Raising a lower bound a few operators at a time: 7 electrons in 6 orbitals of the radical cation of nitromethane with its C–H7 bond stretched to 2.10 Å

CH₃NO₂⁺, the radical cation of nitromethane (SMILES C[N+](=O)[O-], with its heavy atoms numbered from the left), with its C–H7 bond stretched from 1.10 to 2.10 Å. Bond lengths in Å: C–N 1.57. We keep 7 electrons in 6 localized ROHF/cc-pVDZ orbitals of the doublet, and freeze the other 24. Filled in the mean field: 1 = σ(C–N), 2 = p(O3), 3 = σ(C–H7). Half filled: 4 = p′(O3). Empty: 5 = σ*(C–H7), 6 = σ*(C–N).

Let a_p and b_p remove an up and a down electron from orbital p, and E_pq = a_p†a_q + b_p†b_q. Then H = Σ h_pq E_pq + ½ Σ (pq|rs) (E_pq E_rs − δ_qr E_ps) is defined by these rounded integrals, with h_pq = h_qp and (pq|rs) = (qp|rs) = (rs|pq). Any others are set to zero. That can drop small repulsion integrals, apart from their mean field, which we add to h. With that and the rounding, this H is only a model of the active space. Energies are in millihartree.
h11 = −3763, h22 = −3509, h33 = −2428, h44 = −3399, h55 = −2056, h66 = −2606, h12 = 4, h13 = −115, h14 = 133, h15 = 15, h16 = 160, h23 = 36, h24 = −1, h25 = −38, h34 = −229, h35 = −336, h36 = −51, h45 = 108, h46 = 40, h56 = −74
(11|11) = 725, (11|22) = 398, (11|33) = 330, (11|44) = 411, (11|55) = 289, (11|66) = 589, (22|22) = 722, (22|33) = 208, (22|44) = 650, (22|55) = 183, (22|66) = 312, (33|33) = 461, (33|44) = 227, (33|55) = 451, (33|66) = 384, (44|44) = 719, (44|55) = 201, (44|66) = 331, (55|55) = 512, (55|66) = 344, (66|66) = 603
(13|13) = 15, (14|14) = 59, (16|16) = 139, (24|24) = 32, (34|34) = 17, (35|35) = 155, (36|36) = 21, (46|46) = 23, (56|56) = 18
(11|13) = 26, (11|14) = 77, (11|15) = −29, (11|16) = −108, (11|34) = 27, (11|35) = 95, (11|36) = 25, (11|45) = −23, (11|56) = 34, (22|14) = −92, (22|16) = −53, (22|25) = 21, (22|34) = 66, (22|35) = 34, (22|45) = −31, (22|46) = −50, (22|56) = 15, (33|13) = 19, (33|14) = 39, (33|15) = 15, (33|16) = 49, (33|34) = −29, (33|35) = 39, (33|46) = 30, (44|14) = −103, (44|16) = −35, (44|25) = 18, (44|34) = 72, (44|35) = 39, (44|45) = −35, (44|46) = −52, (55|14) = 36, (55|15) = 18, (55|16) = 46, (55|34) = −38, (55|35) = −40, (55|45) = 24, (55|46) = 28, (66|13) = 27, (66|14) = 77, (66|15) = −16, (66|35) = 131, (66|36) = 16, (66|45) = −21, (66|46) = 28
(13|35) = 17, (14|34) = −17, (14|35) = 18, (14|46) = 16, (15|16) = 17, (16|35) = 33, (16|46) = 43, (16|56) = −15, (35|45) = −27, (35|46) = 19, (36|56) = 17

E₀ is the lowest energy of this finite-basis H for 7 electrons with total spin 1/2. ⟨H⟩ is linear in the moments γ_pq = ⟨E_pq⟩ and Γ(pq|rs) = ⟨E_pq E_rs⟩ − δ_qr γ_ps, the spin-free one- and two-electron reduced density matrices (RDMs). As H is real, we can take the state to be real, with γ_pq = γ_qp and Γ(pq|rs) = Γ(rs|pq) = Γ(qp|sr). Minimizing ⟨H⟩ over all values of the moments that meet a chosen set of necessary conditions is a semidefinite program, and gives a lower bound (the variational 2-RDM method, or bootstrap).

Our operators are the excitations E_pq, the triplet excitations M_pq = √6 b_p†a_q, the singlet pairs S_pq = b_q a_p + b_p a_q, the triplet pairs T_pq = √6 a_q a_p, the hole pairs S† and T†, and c_p = √2 a_p and c†. The square roots only clear fractions. Averaging a state over all directions of its spin leaves γ and Γ unchanged, so we always do so, for trial states too. Then γ and Γ determine the averages of our operators' products. Normal ordering gives
⟨E_pq†E_rs⟩ = δ_pr γ_qs + Γ(qp|rs)
⟨M_pq†M_rs⟩ = 3δ_pr γ_qs − Γ(qp|rs) − 2Γ(qs|rp)
⟨S_pq†S_rs⟩ = Γ(pr|qs) + Γ(ps|qr)
⟨T_pq†T_rs⟩ = Γ(pr|qs) − Γ(ps|qr)
⟨c_p†c_q⟩ = γ_pq
For holes, replace γ_pq by 2δ_pq − γ_pq, and add 2δ_pq w_rs + 2δ_rs w_pq − δ_ps w_rq − δ_rq w_ps to each Γ(pq|rs), where w = δ − γ.

The N-representability conditions that we impose are:
- Sum rules, two for the number of electrons and one for the total spin: Σ γ_pp = 7, Σ_r Γ(pq|rr) = 6γ_pq and Σ Γ(pq|qp) = −12.
- Box bounds: 0 ≤ γ_pp ≤ 2, 0 ≤ Γ(pp|qq) ≤ 4, and any other γ is within ±1 and Γ within ±2.
- ⟨A†A⟩ ≥ 0 for each single operator A above.
- The square O†O has ⟨O†O⟩ ≥ 0 for every real combination O of the operators in a chosen basis, so that their moment matrix ⟨A†B⟩ is positive semidefinite. It has a block for each type of operator, and the constant 1 counts as type E. Complete blocks give the P (S, T), Q (S†, T†) and G (E, M) conditions.

This H is small enough to diagonalize, so we do that first. To make a trial state, we take the main kets of the exact lowest state, and optimize and round their amplitudes. This trial state, which we don't normalize, gives an upper bound. In its kets, pq creates the singlet pair a_p†b_q† + a_q†b_p†, pp creates a_p†b_p†, and a lone p creates a_p†.
ψ = 200|11 22 33 4⟩ − 60|11 22 55 4⟩ − 15|11 22 35 4⟩ − 15|22 33 66 4⟩ − 13|11 22 55 3⟩ + 7|11 22 44 3⟩ + 6|22 33 66 1⟩ − 5|11 22 34 5⟩ − 5|13 22 55 4⟩ + 5|22 55 66 4⟩ − 4|14 22 33 6⟩ + 3|11 22 33 6⟩ − 3|11 22 35 6⟩ − 3|16 22 35 4⟩ + 3|22 35 44 1⟩ + 2|11 23 55 4⟩ − 2|22 33 56 4⟩ − 2|22 55 66 1⟩ + |22 35 66 4⟩
Its energy is U ≈ −14772.673, and its correlation energy, counted from its first ket, is 64. The orbitals hold 1.98, 2.00, 1.82, 1.00, 0.18 and 0.02 electrons. By the gap we mean U minus the lower bound, and by a gain or loss a rise or fall of the lower bound. We also solve with complete blocks beforehand, and use that bound and E₀ to judge our progress and decide when to stop.

We start from 21 operators, and add 31 by a quick search that, after each solve, takes the candidate with the highest estimated gain per operator. That gives this basis:
Complete blocks: S
Block E: E11, E13, E16, E22, E33, E35, E43, E44, E55
Block S†: S11†, S14†, S16†, S33†, S34†, S44†
Block T: all but T12, T23, T24, T25 and T26
Block T†: T12†, T23†, T24†, T25†, T26†, T45†
The bound is then −15391.

At each step we look for single operators or small groups that would rule out the current minimizer, and shortlist them, mainly by cheap estimates that use ψ. We try each candidate by solving again, and keep the one that raises the bound most per operator. Those that we show or work through are picked afterwards: the winner, and a sample that favours large gains and violations. Choices are made before rounding, and ties or very near ties are broken arbitrarily. Gains, losses and computed bounds follow from the rounded gaps, so a very small gain or loss shows as zero. Moments, matrix entries, weights and other diagnostics are each rounded from unrounded values, so they can disagree in the last digits, or show as zero when small. Numbers are computed in floating point unless they are called proved. Proved bounds are rounded outwards, and the windows between them come from the printed numbers, as do percentages. By the minimizer we mean the optimal moments, taken near their analytic centre if they aren't unique.

The dual solution is a certificate: it writes ⟨H⟩ as the bound plus nonnegative terms, such as weighted squares. A term's slack is its value in ψ, so the slacks add up to the gap and show where the bound, or ψ, falls short. In a tight certificate, an operator's square can therefore have a large weight only if the operator nearly annihilates ψ. A certificate's split into squares isn't unique, so squares that we quote in different places can come from different splits. If a square averages to −v at the minimizer, forcing it up to zero should raise the bound by about kv²/2, where k is its stiffness. A new operator often gains more than that, since it allows other squares too. One extra solve gives the stiffness of every square: 1/k = gᵀ(∇²Φ)⁻¹g, where g is the gradient of that average with respect to the independent moments, and Φ = −μ Σ log det is the interior-point solver's barrier, summed over the blocks and scalar inequalities, at the central path's point with μ = gap/200. These estimates can be a poor guide, so we leave them out at steps where box bounds account for much of the gap.

Step 1. The gap is 618. We try 30 candidates, and show 12.
(a) The minimizer has γ23 = −1 (−0.01 in ψ; coefficient 72 in ⟨H⟩, counting every term with this moment), γ22 = 1.53 and γ33 = 1.47. For O = c2† − c3†,
⟨O†O⟩ = [2 − γ22] + [2 − γ33] + 2γ23 = 0.47 + 0.53 − 2.00 = −1.00, against 0.17 in ψ.
Adding c2† and c3† would give the enlarged matrix the lowest eigenvalue −0.50, whose eigenvector's square has stiffness 360, which suggests a gain of 45. They gain 32.
(b) The minimizer has Γ(26|65) = −1.88 (0.00 in ψ; coefficient 0 in ⟨H⟩) and Γ(25|66) = 1.84 (0.00 in ψ; coefficient 0 in ⟨H⟩). For A = T26, B = T16 and C = T56,
⟨A†A⟩ = Γ(22|66) − Γ(26|62) = 0.32
⟨A†B⟩ = Γ(12|66) − Γ(16|62) = −3.64, ⟨B†B⟩ = Γ(11|66) − Γ(16|61) = 0.07
⟨A†C⟩ = Γ(25|66) − Γ(26|65) = 3.72, ⟨B†C⟩ = Γ(15|66) − Γ(16|65) = 0.02, ⟨C†C⟩ = Γ(55|66) − Γ(56|65) = 0.13
So O = A + 0.7B − 0.7C has ⟨O†O⟩ = −10, against 0.1 in ψ.
Adding T26 would give eigenvalue −6.8 and stiffness 1.3, so we expect 30. It gains 11.
Gains from other candidates: E14 → 76; E21 → 6; E25 → 18; E31 → 24; E45 → 25; E46 → 33; E53 → 45; S15† → 15; S22† → 20; T25 → 4.
We keep E14, which moves an electron from p′(O3) to σ(C–N). Since E14 puts an electron into the nearly full σ(C–N), it nearly annihilates ψ, and its square averages to only 0.0086 there. The new certificate has E14 in the square of E14 − 0.78 E22 + 0.62 E11 + 0.18 E33 + …, with weight 102, and its cross terms with E14 supply 36 of the coefficient 78 of Γ(14|33) in ⟨H⟩.

Step 2. The gap is 542. We try 30 candidates.
Slack in each block or other part of the certificate, leaving out any that rounds to zero: box bounds 104, single operators 4, E 52, S 279, S† 3, T 87, T† 13.
Terms with most slack, taking at most one from each block: the square of S66 − 0.83 S16 + 0.71 S11 − 0.56 S15 + … with weight 26 has 79; 72(1 + γ23) has 72.
The off-diagonal moments that lower the minimizer's energy most, relative to ψ, are γ34 = 0.34 (−0.01 in ψ; coefficient −458 in ⟨H⟩), Γ(22|46) = 1.04 (0.03 in ψ; coefficient −100 in ⟨H⟩), γ13 = 0.42 (0.01 in ψ; coefficient −230 in ⟨H⟩) and γ25 = 1 (0.00 in ψ; coefficient −76 in ⟨H⟩).
As a check, we then solve for each operator not yet in block E, with these gains: the constant → 31; E12 → 4; E15 → 35; E21 → 4; E23 → 13; E24 → 3; E25 → 12; E26 → 1; E31 → 15; E32 → 17; E34 → 36; E36 → 11; E41 → 24; E42 → 3; E45 → 30; E46 → 73; E51 → 3; E52 → 16; E53 → 58; E54 → 24; E56 → 7; E61 → 20; E62 → 0; E63 → 8; E64 → 56; E65 → 6; E66 → 31.
And for each not yet in block S†: S12† → 4; S13† → 8; S15† → 17; S22† → 19; S23† → 13; S24† → 24; S25† → 5; S26† → 8; S35† → 10; S36† → 13; S45† → 18; S46† → 10; S55† → 3; S56† → 3; S66† → 9.
The best of these is also the best of our candidates. We keep E46, which moves an electron from σ*(C–N) to p′(O3). Since E46 takes an electron from the nearly empty σ*(C–N), it nearly annihilates ψ, and its square averages to only 0.0089 there. The new certificate has E46 in the square of E46 + 0.95 E14 − 0.92 E22 − 0.85 E44 + …, with weight 40, and its cross terms with E46 supply −74 of the coefficient −100 of Γ(22|46) in ⟨H⟩.

Step 3. The gap is 469. We try 29 candidates, and show 9.
(a) The minimizer has γ25 = 1 (0.00 in ψ; coefficient −76 in ⟨H⟩), Γ(22|25) = −0.53 (0.00 in ψ; coefficient 42 in ⟨H⟩), γ22 = 1.58, γ55 = 0.65, Γ(22|22) = 1.16, Γ(22|55) = 0.75 and Γ(25|52) = −0.23. For O = M25 − 0.9 M22,
⟨O†O⟩ = [3γ55 − 2Γ(22|55) − Γ(25|52)] + 0.81[3γ22 − 3Γ(22|22)] − 1.8[3γ25 − 3Γ(22|25)] = 0.68 + 1.02 − 8.26 = −6.56, against less than 0.01 in ψ.
Adding M22 and M25 would give eigenvalue −3.6 and stiffness 4.2, so we expect 27. They gain 20.
(b) The minimizer has Γ(25|66) = 1.82 (0.00 in ψ; coefficient 0 in ⟨H⟩), Γ(26|65) = −1.78 (0.00 in ψ; coefficient 0 in ⟨H⟩), Γ(22|66) = 0.61, Γ(26|62) = −0.31, Γ(55|66) = 0.13 and Γ(56|65) = 0.01. For O = T56 − 0.9 T26,
⟨O†O⟩ = [Γ(55|66) − Γ(56|65)] + 0.81[Γ(22|66) − Γ(26|62)] − 1.8[Γ(25|66) − Γ(26|65)] = 0.12 + 0.75 − 6.48 = −5.61, against 0.04 in ψ.
Adding T26 would give eigenvalue −5.7 and stiffness 1.1, so we expect 18. It gains 6.
(c) The minimizer has Γ(24|24) = −0.70 (0.00 in ψ; coefficient 32 in ⟨H⟩), γ44 = 1.21 and Γ(44|44) = 0.45. For O = S22† + S44†,
⟨O†O⟩ = [4 − 4γ22 + 2Γ(22|22)] + [4 − 4γ44 + 2Γ(44|44)] + 4Γ(24|24) = 0.00 + 0.06 − 2.80 = −2.74, against 0.02 in ψ.
Adding S22† would give eigenvalue −1.8 and stiffness 22, so we expect 36. It gains 17.
Gains from other candidates: E34 → 35; E53 → 48; S12† → 3; S22†, S24† and S25† → 76; T25 → 1; c2† and c3† → 32.
We keep E53, which moves an electron from σ(C–H7) to σ*(C–H7). To see why E35 and E53 go together, note that E35|11 22 55 4⟩ = E53|11 22 33 4⟩. These kets have amplitudes −60 and 200 in ψ, so they cancel in E35 + 0.3 E53. Its square averages to 0.024 in ψ, against 0.18 for E35 alone. The new certificate has E53 in the square of E35 + 0.73 E16 + 0.54 E53 + 0.39 E14 + …, with weight 57, and its cross terms with E53 supply 24 of the coefficient 36 of Γ(14|35) in ⟨H⟩.

Step 4. The gap is 421. We try 29 candidates, and show 12.
(a) The minimizer has Γ(24|24) = −0.73 (0.00 in ψ; coefficient 32 in ⟨H⟩), Γ(22|22) = 1.14 (2.00 in ψ), γ44 = 1.23 (1.00 in ψ), γ22 = 1.57 and Γ(44|44) = 0.48. For O = S22† + S44†,
⟨O†O⟩ = [4 − 4γ22 + 2Γ(22|22)] + [4 − 4γ44 + 2Γ(44|44)] + 4Γ(24|24) = 0.00 + 0.04 − 2.92 = −2.88, against 0.02 in ψ.
Adding S22† would give eigenvalue −1.7 and stiffness 34, so we expect 49. It gains 19.
(b) The minimizer has Γ(14|22) = 0.29 (−0.01 in ψ; coefficient −184 in ⟨H⟩), γ14 = −0.024, γ22 = 1.571 and Γ(14|41) = −1.01. For O = E14 − 0.8 E22 + 1.2,
⟨O†O⟩ = [γ44 + Γ(14|41)] + 0.64[γ22 + Γ(22|22)] + 1.44 − 1.6Γ(14|22) + 2.4γ14 − 1.92γ22 = 0.220 + 1.735 + 1.440 − 0.464 − 0.058 − 3.016 = −0.143, against 0.17 in ψ.
Adding the constant would give eigenvalue −0.10 and stiffness 8400, so we expect 42. It gains 48.
Gains from other candidates: E15 → 41; E23 → 27; E26 → 1; E34 → 35; E66 → 48; M22 and M25 → 21; S13† → 14; S24† → 25; T25 → 2; T26 → 7.
We keep the constant.

Step 5. The gap is 373. We try 30 candidates, and show 14.
Terms with most slack: 72(1 + γ23) has 72; the square of S66 − 0.96 S16 − 0.82 S35 − 0.7 S13 + … with weight 16 has 56; the square of E22 + 0.52 E44 − 0.37 E13 − 2.14 + … with weight 161 has 22.
(a) The minimizer has Γ(25|53) = 1.48 (0.01 in ψ; coefficient 0 in ⟨H⟩), γ55 = 0.64, Γ(25|52) = −0.38 and Γ(35|53) = −0.41. For O = E25 − E35,
⟨O†O⟩ = [γ55 + Γ(25|52)] + [γ55 + Γ(35|53)] − 2Γ(25|53) = 0.26 + 0.23 − 2.96 = −2.47, against 0.17 in ψ.
Adding E25 gains 53.
(b) The minimizer has Γ(25|66) = 1.86 (0.00 in ψ; coefficient 0 in ⟨H⟩), Γ(26|65) = −1.84 (0.00 in ψ; coefficient 0 in ⟨H⟩), Γ(22|66) = 0.14, Γ(26|62) = −0.13, Γ(55|66) = 0.07 and Γ(56|65) = 0.06. For O = T26 − T56,
⟨O†O⟩ = [Γ(22|66) − Γ(26|62)] + [Γ(55|66) − Γ(56|65)] − 2[Γ(25|66) − Γ(26|65)] = 0.27 + 0.01 − 7.40 = −7.12, against 0.05 in ψ.
Adding T26 gains 9.
(c) The minimizer has Γ(23|35) = −1.51 (0.00 in ψ; coefficient 0 in ⟨H⟩), Γ(23|55) = −1.49 (−0.01 in ψ; coefficient 0 in ⟨H⟩), γ33 = 1.46, γ35 = −0.08, Γ(23|32) = −1.40, Γ(35|55) = 0.07 and Γ(55|55) = 0.15. For O = E23 + 0.6 E53 + 0.6 E55,
⟨O†O⟩ = [γ33 + Γ(23|32)] + 0.36[γ33 + Γ(35|53)] + 0.36[γ55 + Γ(55|55)] + 1.2Γ(23|35) + 1.2Γ(23|55) + 0.72[γ35 + Γ(35|55)] = 0.06 + 0.38 + 0.28 − 1.81 − 1.79 − 0.01 = −2.89, against 0.74 in ψ.
Adding E23 gains 43.
Gains from other candidates: E15 → 49; E21 → 5; E32 → 40; E34 → 45; E52 → 37; E61 → 18; M11 and M15 → 28; S15† → 39; S22† → 19; T25 → 2; c2† and c3† → 35.
We keep E25, which moves an electron from σ*(C–H7) to p(O3).

Step 6. The gap is 320. We try 30 candidates, and show 15.
(a) The minimizer has Γ(24|24) = −0.95 (0.00 in ψ; coefficient 32 in ⟨H⟩), Γ(22|22) = 1.20 (2.00 in ψ), γ44 = 1.37 (1.00 in ψ), γ22 = 1.55 and Γ(44|44) = 0.75. For O = S22† + S44†,
⟨O†O⟩ = [4 − 4γ22 + 2Γ(22|22)] + [4 − 4γ44 + 2Γ(44|44)] + 4Γ(24|24) = 0.20 + 0.02 − 3.80 = −3.58, against 0.02 in ψ.
Adding S22† gains 26.
(b) The minimizer has γ45 = 0.36 (0.00 in ψ; coefficient 216 in ⟨H⟩) and Γ(34|53) = 0.34 (0.01 in ψ; coefficient 0 in ⟨H⟩). For A = E35, B = E34 and C = E33,
⟨A†A⟩ = γ55 + Γ(35|53) = 0.25
⟨A†B⟩ = γ45 + Γ(34|53) = 0.69, ⟨B†B⟩ = γ44 + Γ(34|43) = 0.73
⟨A†C⟩ = γ35 + Γ(33|35) = −0.18, ⟨B†C⟩ = γ34 + Γ(33|34) = 0.99, ⟨C†C⟩ = γ33 + Γ(33|33) = 2.45
So O = A − 0.9B + 0.4C has ⟨O†O⟩ = −0.87, against 0.70 in ψ.
Adding E34 gains 44.
(c) The minimizer has Γ(23|34) = −1.94 (0.00 in ψ; coefficient 0 in ⟨H⟩), γ33 = 1.44, Γ(23|32) = −1.40 and Γ(34|43) = −0.63. For O = E23 + 0.8 E43,
⟨O†O⟩ = [γ33 + Γ(23|32)] + 0.64[γ33 + Γ(34|43)] + 1.6Γ(23|34) = 0.04 + 0.52 − 3.10 = −2.54, against 0.58 in ψ.
Adding E23 gains 43.
Gains from other candidates: E15 → 41; E32 → 42; E51 → 24; E54 → 18; E63 → 12; M26 and M36 → 7; S15† → 33; S36† → 8; S66† → 18; T26 → 10; T35† → 40; c2† and c3† → 31.
We keep E34, which moves an electron from p′(O3) to σ(C–H7).

In tables, O combines the new operators, and perhaps some already in the basis, so that its square has a negative average at the minimizer.

Step 7. The gap is 275.9. We try 29 candidates, and show 7.
Terms with most slack: 72(1 + γ23) has 72; the square of S66 − 0.64 S16 + 0.53 S11 − 0.51 S15 + … with weight 48 has 47; the square of E13 − 0.68 E22 − 0.68 E16 + 1.52 + … with weight 53 has 23.
Off the diagonal, the energy is lowered most by γ13 = 0.40 (0.01 in ψ; coefficient −230 in ⟨H⟩), γ23 = −1 (−0.01 in ψ; coefficient 72 in ⟨H⟩) and γ34 = 0.13 (−0.01 in ψ; coefficient −458 in ⟨H⟩).
add | O | ⟨O†O⟩ | in ψ | gain
E23 | E23 + 0.9 E43 | −2.8 | 0.74 | 44.0
E45 | E25 + 0.9 E45 | −1.9 | 0.08 | 26.8
S22† | S22† + S44† | −4.1 | 0.02 | 31.5
T25 | T25 + 0.9 T15 | −4.3 | 1.0 | 0.9
T26 | T26 + T36 | −7.5 | 0.09 | 7.2
T35† | T25† − T35† | −4.3 | <0.01 | 43.3
c2†, c3† | c2† − 0.9 c3† | −0.88 | 0.13 | 28.9
We keep E23, which moves an electron from σ(C–H7) to p(O3).

Step 8. The gap is 231.9. We try 30 candidates, and show 10.
Slack by part: box bounds 10, single operators 3, E 52, S 151, S† 2, T 14.
(a) The minimizer has Γ(15|52) = 2 (0.00 in ψ; coefficient 0 in ⟨H⟩), Γ(12|55) = −1.91 (0.00 in ψ; coefficient 0 in ⟨H⟩), Γ(11|55) = 0.99, Γ(15|51) = −0.49, Γ(22|55) = 0.64 and Γ(25|52) = −0.27. For O = T25 + 0.9 T15,
⟨O†O⟩ = [Γ(22|55) − Γ(25|52)] + 0.81[Γ(11|55) − Γ(15|51)] + 1.8[Γ(12|55) − Γ(15|52)] = 0.91 + 1.20 − 7.04 = −4.93, against 1.0 in ψ.
Adding T25 would give eigenvalue −3.3 and stiffness 0.50, so we expect 2.7. It gains 1.3.
(b) The minimizer has γ12 = −1 (0.00 in ψ; coefficient 8 in ⟨H⟩) and Γ(12|22) = 0.50 (0.00 in ψ; coefficient 0 in ⟨H⟩). For A = S12† and B = S22†,
⟨A†A⟩ = 2 − γ11 − γ22 + Γ(11|22) + Γ(12|21) = 0
⟨A†B⟩ = −2γ12 + 2Γ(12|22) = 3.00, ⟨B†B⟩ = 4 − 4γ22 + 2Γ(22|22) = 0
So O = A − B has ⟨O†O⟩ = −6.0, against 0 in ψ.
Adding S12† and S22† would give eigenvalue −3.4 and stiffness 2.9, so we expect 17. They gain 34.7, and separately they gain 1.4 and 30.9.
(c) The minimizer has Γ(24|24) = −1.01 (0.00 in ψ; coefficient 32 in ⟨H⟩) and γ44 = 1.42 (1.00 in ψ). For A = S22† and B = S44†,
⟨A†A⟩ = 4 − 4γ22 + 2Γ(22|22) = 0
⟨A†B⟩ = 2Γ(24|24) = −2.03, ⟨B†B⟩ = 4 − 4γ44 + 2Γ(44|44) = 0.01
So O = A + B has ⟨O†O⟩ = −4.1, against 0.02 in ψ.
Adding S22† would give eigenvalue −2.1 and stiffness 68, so we expect 150. It gains 30.9.
Gains from other candidates: E15 → 39.9; E26 → 3.9; M11 and M15 → 17.8; M24 and M42 → 15.6; S15† → 27.4; T26 → 2.2; T13† → 8.7.
We keep E15, which moves an electron from σ*(C–H7) to σ(C–N).

Step 9. The gap is 192.0. We try 29 candidates, and show 12.
Terms with most slack: the square of S66 − 0.73 S16 + 0.42 S11 + 0.33 S14 + … with weight 41 has 39; the square of E13 − 0.83 E22 + 0.59 E14 + 1.6 + … with weight 39 has 36.
(a) The minimizer has Γ(22|36) = 0.50 (0.00 in ψ; coefficient 0 in ⟨H⟩), Γ(22|22) = 1.27 (2.00 in ψ), Γ(11|36) = −0.26 (0.00 in ψ; coefficient 50 in ⟨H⟩), γ11 = 1.90, γ22 = 1.64, γ66 = 0.17, Γ(11|11) = 1.82, Γ(11|22) = 3.14 and Γ(36|63) = −0.13. For O = E36 − 0.7 E22 + 0.6 E11,
⟨O†O⟩ = [γ66 + Γ(36|63)] + 0.49[γ22 + Γ(22|22)] + 0.36[γ11 + Γ(11|11)] − 1.4Γ(22|36) + 1.2Γ(11|36) − 0.84Γ(11|22) = 0.04 + 1.43 + 1.34 − 0.70 − 0.31 − 2.64 = −0.84, against 0.055 in ψ.
Adding E36 would give eigenvalue −0.55 and stiffness 61, so we expect 9.2. It gains 15.1.
(b) The minimizer has Γ(14|42) = 2 (0.00 in ψ; coefficient 0 in ⟨H⟩), γ44 = 1.44, Γ(14|41) = −1.30 and Γ(24|42) = −1.12. For O = E14 − E24,
⟨O†O⟩ = [γ44 + Γ(14|41)] + [γ44 + Γ(24|42)] − 2Γ(14|42) = 0.14 + 0.32 − 4.00 = −3.54, against 0.01 in ψ.
Adding E24 would give eigenvalue −3.0 and stiffness 1.7, so we expect 7.7. It gains 6.2.
(c) The minimizer has Γ(24|24) = −1.06 (0.00 in ψ; coefficient 32 in ⟨H⟩) and γ44 = 1.44 (1.00 in ψ). For A = S22† and B = S44†,
⟨A†A⟩ = 4 − 4γ22 + 2Γ(22|22) = 0
⟨A†B⟩ = 2Γ(24|24) = −2.13, ⟨B†B⟩ = 4 − 4γ44 + 2Γ(44|44) = 0.01
So O = A + B has ⟨O†O⟩ = −4.3, against 0.02 in ψ.
Adding S22† would give eigenvalue −2.2 and stiffness 73, so we expect 177. It gains 32.0.
Gains from other candidates: E54 → 12.9; M24 and M42 → 17.8; S15† → 3.1; S26† → 7.2; S46† → 4.1; T26 → 3.0; T14† → 1.2; T15† → 8.6; c1†, c2† and c3† → 17.2.
We keep S22†, which puts a singlet pair into p(O3).

Step 10. The gap is 160.0. We try 30 candidates, and show 8.
Slack by part: box bounds 9, single operators 2, E 54, S 87, S† 4, T 4.
(a) The minimizer has Γ(25|54) = −1.01 (0.00 in ψ; coefficient 0 in ⟨H⟩), γ55 = 0.39, Γ(25|52) = −0.24 and Γ(45|54) = −0.35. For O = E45 + 0.9 E25,
⟨O†O⟩ = [γ55 + Γ(45|54)] + 0.81[γ55 + Γ(25|52)] + 1.8Γ(25|54) = 0.04 + 0.12 − 1.82 = −1.66, against 0.10 in ψ.
Adding E45 would give eigenvalue −1.2 and stiffness 4.1, so we expect 3.0. It gains 22.8.
(b) The minimizer has Γ(16|16) = −0.53 (−0.15 in ψ; coefficient 139 in ⟨H⟩), Γ(11|11) = 1.84 (1.98 in ψ), γ11 = 1.903, γ66 = 0.17 and Γ(66|66) = 0.17. For O = S11† + 0.3 S66†,
⟨O†O⟩ = [4 − 4γ11 + 2Γ(11|11)] + 0.09[4 − 4γ66 + 2Γ(66|66)] + 1.2Γ(16|16) = 0.07 + 0.33 − 0.64 = −0.24, against 0.20 in ψ.
Adding S66† would give eigenvalue −0.27 and stiffness 300, so we expect 11. It gains 15.7.
Gains from other candidates: E24 → 5.3; E31 → 21.4; E36 → 13.8; M11 and M21 → 0.3; M13 and M33 → 12.9; T26 → 3.0.
We keep E45, which moves an electron from σ*(C–H7) to p′(O3). The new certificate has E45 in the square of E55 + 0.99 E33 − 0.93 E22 + 0.89 E45 + …, with weight 17, and its cross terms with E45 supply −29 of the coefficient −62 of Γ(22|45) in ⟨H⟩.
A wider check afterwards shows that we missed E61, which would have gained 23.8.

Step 11. The gap is 137.2. We try 30 candidates, and show 10.
Terms with most slack: the square of S66 − 0.54 S16 + 0.39 S11 + 0.31 S56 + … with weight 67 has 34; the square of E13 − 0.64 E23 − 0.62 E22 + 1.29 + … with weight 50 has 31.
Off the diagonal, the energy is lowered most by γ13 = 0.37 (0.01 in ψ; coefficient −230 in ⟨H⟩), Γ(16|16) = −0.55 (−0.15 in ψ; coefficient 139 in ⟨H⟩), γ23 = −0.56 (−0.01 in ψ; coefficient 72 in ⟨H⟩) and Γ(14|22) = 0.20 (−0.01 in ψ; coefficient −184 in ⟨H⟩).
add | lowest eigenvector of the enlarged matrix | eigenvalue −v | eigenvector's square in ψ | k | kv²/2 | gain
E26 | 0.7 E26 − 0.7 E16 + 0.2 E46 − 0.06 E53 + … | −2.0 | 0.01 | 1.7 | 3.4 | 2.1
E31 | 0.6 E31 − 0.4 E33 − 0.4 E23 + 0.4 E11 + … | −0.44 | 0.37 | 46 | 4.5 | 21.5
E32 | 0.7 E32 + 0.5 E33 − 0.4 E22 + 0.2 E23 + … | −0.74 | 0.46 | 24 | 6.6 | 17.1
E61 | 0.7 E16 + 0.4 E35 + 0.3 E61 + 0.3 E15 + … | −0.22 | 0.18 | 74 | 1.8 | 24.0
E64 | 0.7 E14 + 0.5 E34 + 0.4 E64 + 0.2 E16 + … | −0.18 | 0.15 | 82 | 1.3 | 9.2
S36† | 0.6 S16† + 0.6 S36† − 0.5 S11† − 0.08 S33† + … | −0.34 | 0.063 | 97 | 5.6 | 11.0
S66† | 0.9 S11† + 0.3 S66† + 0.2 S33† + 0.1 S14† + … | −0.29 | 0.17 | 260 | 11 | 15.5
T26 | 0.7 T26 + 0.7 T16 − 0.2 T46 + 0.04 T13 + … | −3.6 | 0.04 | 0.45 | 2.9 | 1.8
T14† | 0.7 T14† − 0.6 T12† + 0.4 T24† + 0.09 T25† + … | −0.94 | 0.023 | 0.36 | 0.2 | 1.3
T15† | 0.7 T15† − 0.7 T25† − 0.08 T26† − 0.05 T45† + … | −2.8 | 0.03 | 2.7 | 11 | 7.9
We keep E61, which moves an electron from σ(C–N) to σ*(C–N).

Step 12. The gap is 113.2. We try 30 candidates, and show 9.
add | eigenvector | −v | in ψ | k | kv²/2 | gain
E31 | 0.6 E31 − 0.4 E33 − 0.4 E23 + 0.3 E11 + … | −0.44 | 0.35 | 31 | 3.0 | 21.4
M13, M23, M33 | 0.6 M23 − 0.6 M33 − 0.5 M13 | −3.5 | 0.03 | 3.0 | 18 | 30.4
M23, M33 | 0.8 M23 − 0.6 M33 | −2.2 | 0.02 | 10 | 24 | 15.0
S26† | 0.7 S26† − 0.7 S16† + 0.07 S11† + 0.06 S33† + … | −0.95 | 0.003 | 22 | 10 | 7.8
T26 | 0.7 T26 + 0.6 T16 − 0.3 T46 − 0.03 T14 + … | −3.8 | 0.03 | 0.41 | 3.0 | 1.8
T13† | 0.7 T13† − 0.7 T23† − 0.1 T25† + 0.04 T12† + … | −2.6 | <0.01 | 2.8 | 9.5 | 7.2
T15† | 0.7 T15† − 0.7 T25† − 0.07 T45† − 0.03 T26† + … | −2.8 | 0.03 | 2.8 | 11 | 7.6
c1†, c2†, c3† | 0.7 c2† − 0.7 c1† − 0.4 c3† | −1.1 | 0.02 | 36 | 22 | 28.9
c2†, c3† | 0.8 c2† − 0.6 c3† | −0.28 | 0.066 | 290 | 11 | 8.4
We keep E31, which moves an electron from σ(C–N) to σ(C–H7).

Step 13. The gap is 91.8. We try 30 candidates, and show 7.
Terms with most slack: the square of E23 + 0.5 E22 − 0.46 E14 − 1.34 + … with weight 37 has 16; the square of S16 − 0.8 S66 − 0.52 S56 + 0.36 S15 + … with weight 34 has 12.
Off the diagonal, the energy is lowered most by γ34 = 0.07 (−0.01 in ψ; coefficient −458 in ⟨H⟩), γ23 = −0.51 (−0.01 in ψ; coefficient 72 in ⟨H⟩) and γ13 = 0.17 (0.01 in ψ; coefficient −230 in ⟨H⟩).
add | eigenvector | −v | in ψ | k | kv²/2 | gain
E32 | 0.7 E32 + 0.5 E31 + 0.3 E33 − 0.3 E22 + … | −1.1 | 0.28 | 8.3 | 5.0 | 26.0
E36 | 0.7 E36 + 0.5 E11 − 0.3 E22 − 0.2 E44 + … | −0.47 | 0.014 | 110 | 12 | 13.3
E64 | 0.8 E14 + 0.3 E64 + 0.3 E34 + 0.2 E15 + … | −0.11 | 0.10 | 99 | 0.6 | 6.3
S13† | 0.7 S13† + 0.5 S16† − 0.4 S44† − 0.2 S11† + … | −0.45 | 0.006 | 79 | 8.0 | 14.1
S24† | 0.7 S24† − 0.5 S14† + 0.4 S44† − 0.3 S34† + … | −1.1 | 0.01 | 1.7 | 1.0 | 1.1
T26 | 0.7 T26 + 0.6 T16 − 0.3 T46 + 0.03 T13 + … | −4.2 | 0.03 | 0.40 | 3.5 | 2.0
T15† | 0.7 T15† − 0.7 T25† − 0.07 T45† + 0.05 T24† + … | −2.9 | 0.03 | 2.8 | 12 | 7.8
We keep E32, which moves an electron from p(O3) to σ(C–H7). The new certificate has E32 in the square of E22 − 0.52 E32 − 0.18 E31 − 1.34 + …, with weight 43, and its cross terms with E32 supply all of the coefficient 8 of γ12 in ⟨H⟩.

Steps 14 to 24, showing only what we keep:
step | gap | add | O | ⟨O†O⟩ | in ψ | gain
14 | 65.8 | E36 | E36 + 0.7 E11 − 0.7 E22 | −0.66 | 0.015 | 14.3
15 | 51.5 | E41 | E46 + 0.9 E45 + 0.6 E41 | −0.23 | 0.42 | 9.2
16 | 42.3 | E56 | E56 + 0.7 E11 − 0.7 E22 | −0.19 | 0.024 | 6.0
17 | 36.3 | S66† | S11† + 0.3 S33† + 0.1 S66† | −0.054 | 0.033 | 3.6
18 | 32.7 | S56† | S11† + 0.2 S56† + 0.1 S66† | −0.10 | 0.061 | 3.3
19 | 29.42 | E64 | E14 + 0.5 E34 + 0.2 E64 | −0.039 | 0.047 | 3.40
20 | 26.02 | M11, M31 | M11 + 0.4 M31 | −0.17 | 0.064 | 4.11
21 | 21.91 | M66 | M66 + 0.9 M11 | −0.062 | 0.012 | 1.57
22 | 20.34 | S55† | S33† + 0.5 S22† + 0.3 S55† | −0.14 | 0.001 | 1.35
23 | 18.99 | T35† | T25† − 0.8 T35† | −0.32 | 0.003 | 1.03
24 | 17.96 | E54 | E35 + 0.6 E23 − 0.5 E25 + 0.3 E53 − 0.12 E54 + 0.07 E22 | −0.0047 | 0.012 | 0.85

With 25 operators added, the bound is −14789.78 and the gap is 17.11. We stop here to keep the program small.

To judge what completing one block would gain, we can add up kv²/2 over the negative eigenvectors that it would have at the last minimizer:
block | lowest eigenvalue | Σ kv²/2 | gain
E | −2.0 | 0.60 | 2.40
M | −4.5 | 1.0 | 6.46
S† | −2.2 | 0.72 | 5.54
T | −1.3 | 0.03 | 0.15
T† | −1.4 | 0.13 | 1.50
Completing every block, which gives all of P, Q and G, would leave a gap of 6.10. Adding the T1 and T2 conditions as well, ⟨O†O + OO†⟩ ≥ 0 for every cubic O, would leave 1.586.

The sum-of-squares certificate for the conditions that we chose, rounded to rational numbers and verified in exact arithmetic, proves E₀ ≥ −14789.79. These are some of its main squares:
weight | operator | slack
331 | E22 + 0.79 E44 − 0.36 E14 − 3.23 + … | 1.8
305 | E16 + 0.12 E46 + 0.1 E61 + 0.1 E33 + … | 1.2
134 | E55 + 0.93 E33 − 0.43 E35 − 1.67 + … | 1.0
81 | E35 + 0.32 E53 − 0.29 E11 + 0.36 + … | 1.1
29 | S55 + 0.33 S33 + 0.2 S56 + 0.18 S36 + … | 0.3
16 | S33† − 0.38 S34† + 0.33 S55† + 0.19 S16† + … | 0.2
Note that E16|22 33 66 4⟩ = E61|11 22 33 4⟩. These kets have amplitudes −15 and 200 in ψ, so they cancel in E16 + 0.075 E61. Its square averages to 0.0031 in ψ, against 0.014 for E16 alone.

With the trial state, we have proved −14789.79 ≤ E₀ ≤ −14772.67, a window of 17.12, or 27% of ψ's correlation energy. Our earlier diagonalization gave E₀ ≈ −14773.67, so the lower bound is off by 16.12 and the upper by 1.00.